The best order of 6 unequal parallel dipoles in a linear harmonic trap

6 classical particles move on the x axis: 1 of kind A (moment q = 1, trap energy 0.5x²), 1 of kind B (moment q = 2, trap energy x²), 1 of kind C (moment q = 3, trap energy 1.5x²) and 3 of kind D (moment q = 6, trap energy 3x²). A pair at distance r adds qq′/r³. Find the order in the ground state, and enclose its energy E₀.

Bounds, including the cost of other orders, are rounded outwards (lower ones down, upper ones up), and the closest rival's energy down and its slack up. Percentages come from the printed bounds.

Clusters first. Write each trap energy as kx²/2. The k total 24, so Lagrange's identity bounds the trap energy below by Σ_pairs kk′r²/48, and each pair can be minimized alone.
pair | number | energy | best r | minimum
AB | 1 | (1/24)r² + 2/r³ | 2.352 | 0.3842
AC | 1 | (1/16)r² + 3/r³ | 2.352 | 0.5763
AD | 3 | (1/8)r² + 6/r³ | 2.352 | 1.1526
BC | 1 | (1/8)r² + 6/r³ | 2.352 | 1.1526
BD | 3 | (1/4)r² + 12/r³ | 2.352 | 2.3053
CD | 3 | (3/8)r² + 18/r³ | 2.352 | 3.4579
DD | 3 | (3/4)r² + 36/r³ | 2.352 | 6.9158
So E₀ ≥ 43.60. The sum of a triple's three such pair energies has the minimum (certified as below) ACB 2.552 (×1), ADB 4.330 (×3), ADC 5.893 (×3), ADD 10.519 (×3), BDC 8.274 (×3), BDD 14.022 (×3), CDD 17.448 (×3), DDD 27.395 (×1). Each pair lies in 4 triples, and dividing the total by 4 gives E₀ ≥ 52.85. The 15 clusters of 4, divided by 6, give 61.63. The 6 clusters of 5, divided by 4, give 70.12.

In a fixed order each pair energy is convex in x′ − x, so it lies above its tangent at trial positions, a constant force 3qq′/r⁴. The particles then decouple. With G the net force on one from the others, minimizing kx²/2 − Gx gives E ≥ E_trial − Σ (kx − G)²/(2k) for that whole order. Take ACDDDB at −4.01, −2.76, −1.28, 0.29, 1.89, 3.43. For each later particle, a row gives the distance, the pair energy and the force on that particle.
A₁ | 1.25, 1.536, 3.686 | 2.73, 0.2949, 0.324 | 4.3, 0.0755, 0.053 | 5.9, 0.0292, 0.015 | 7.44, 0.0049, 0.002
C₂ | 1.48, 5.5525, 11.255 | 3.05, 0.6344, 0.624 | 4.65, 0.179, 0.115 | 6.19, 0.0253, 0.012
D₃ | 1.57, 9.3026, 17.776 | 3.17, 1.1301, 1.07 | 4.71, 0.1148, 0.073
D₄ | 1.6, 8.7891, 16.479 | 3.14, 0.3876, 0.37
D₅ | 1.54, 3.2856, 6.401
particle | G | kx | slack
A₁ | −4.08 | −4.01 | 0.0025
C₂ | −8.32 | −8.28 | 0.00027
D₃ | −7.34 | −7.68 | 0.0096
D₄ | 1.604 | 1.74 | 0.0015
D₅ | 11.278 | 11.34 | 0.00032
B₆ | 6.858 | 6.86 | 1.0×10⁻⁶
The rows' pair energies sum to 1.9405 + 6.3912 + 10.5475 + 9.1767 + 3.2856, and the trap adds 47.1152. The minimum for ACDDDB is therefore in [78.442, 78.457].

trial for ACDDDB | lower | upper | gap/E₀
equal spacing 1.5 from −4.15, matched to the equilibrium | 72.1 | 79.3 | 9.2%
equilibrium rounded to 0.1 | 77.3 | 78.6 | 1.7%
equilibrium rounded to 0.01 | 78.442 | 78.457 | 0.019%
equilibrium rounded to 0.001 | 78.45541 | 78.45576 | 0.00045%
Measured from the final upper bound, the cluster bounds leave 44%, 33%, 21% and 11%.

The closest rival, ABDDDC, taken at −4.1, −2.96, −1.55, 0.03, 1.61, 3.18, has the unbalanced forces 0.04, −0.181, 0.313, −0.216, −0.035, 0.02, so it can't go below its energy less its slack, 78.832 − 0.022 = 78.81. Certifying all 60 orders (up to reflection) at their equilibria, in interval arithmetic, took 0.1 s. The table has the lowest 14 and the highest two.
rank | order | spacings | E, at least
1 | ACDDDB | 1.26, 1.48, 1.57, 1.60, 1.54 | 78.45573
2 | ABDDDC | 1.14, 1.42, 1.58, 1.58, 1.57 | 78.831
3 | ADDDCB | 1.51, 1.62, 1.56, 1.43, 1.29 | 79.392
4 | BADDDC | 1.01, 1.22, 1.57, 1.58, 1.57 | 80.06
5 | ADDDBC | 1.51, 1.62, 1.55, 1.30, 1.20 | 80.83
6 | BDDDAC | 1.54, 1.60, 1.56, 1.17, 1.04 | 80.83
7 | ADCDDB | 1.49, 1.37, 1.33, 1.59, 1.53 | 81.62
8 | ADDCDB | 1.50, 1.61, 1.32, 1.35, 1.52 | 81.88
9 | ABCDDD | 1.12, 1.18, 1.38, 1.55, 1.66 | 82.04
10 | ADBDDC | 1.49, 1.25, 1.22, 1.56, 1.56 | 82.69
11 | BDADDC | 1.52, 1.08, 1.07, 1.56, 1.56 | 82.84
12 | ABDDCD | 1.13, 1.41, 1.56, 1.34, 1.40 | 82.93
13 | BDDADC | 1.53, 1.58, 1.06, 1.07, 1.55 | 83.07
14 | ACBDDD | 1.23, 1.13, 1.26, 1.55, 1.66 | 83.10
59 | DCBADD | 1.36, 0.99, 0.77, 1.00, 1.62 | 96.17
60 | DCABDD | 1.35, 0.85, 0.77, 1.16, 1.62 | 96.36
The first equilibrium's energy is at most 78.45574. So 78.45573 ≤ E₀ ≤ 78.45574, and the ground state is ACDDDB. Any inequivalent order costs at least 0.37 more, about 0.47% of E₀.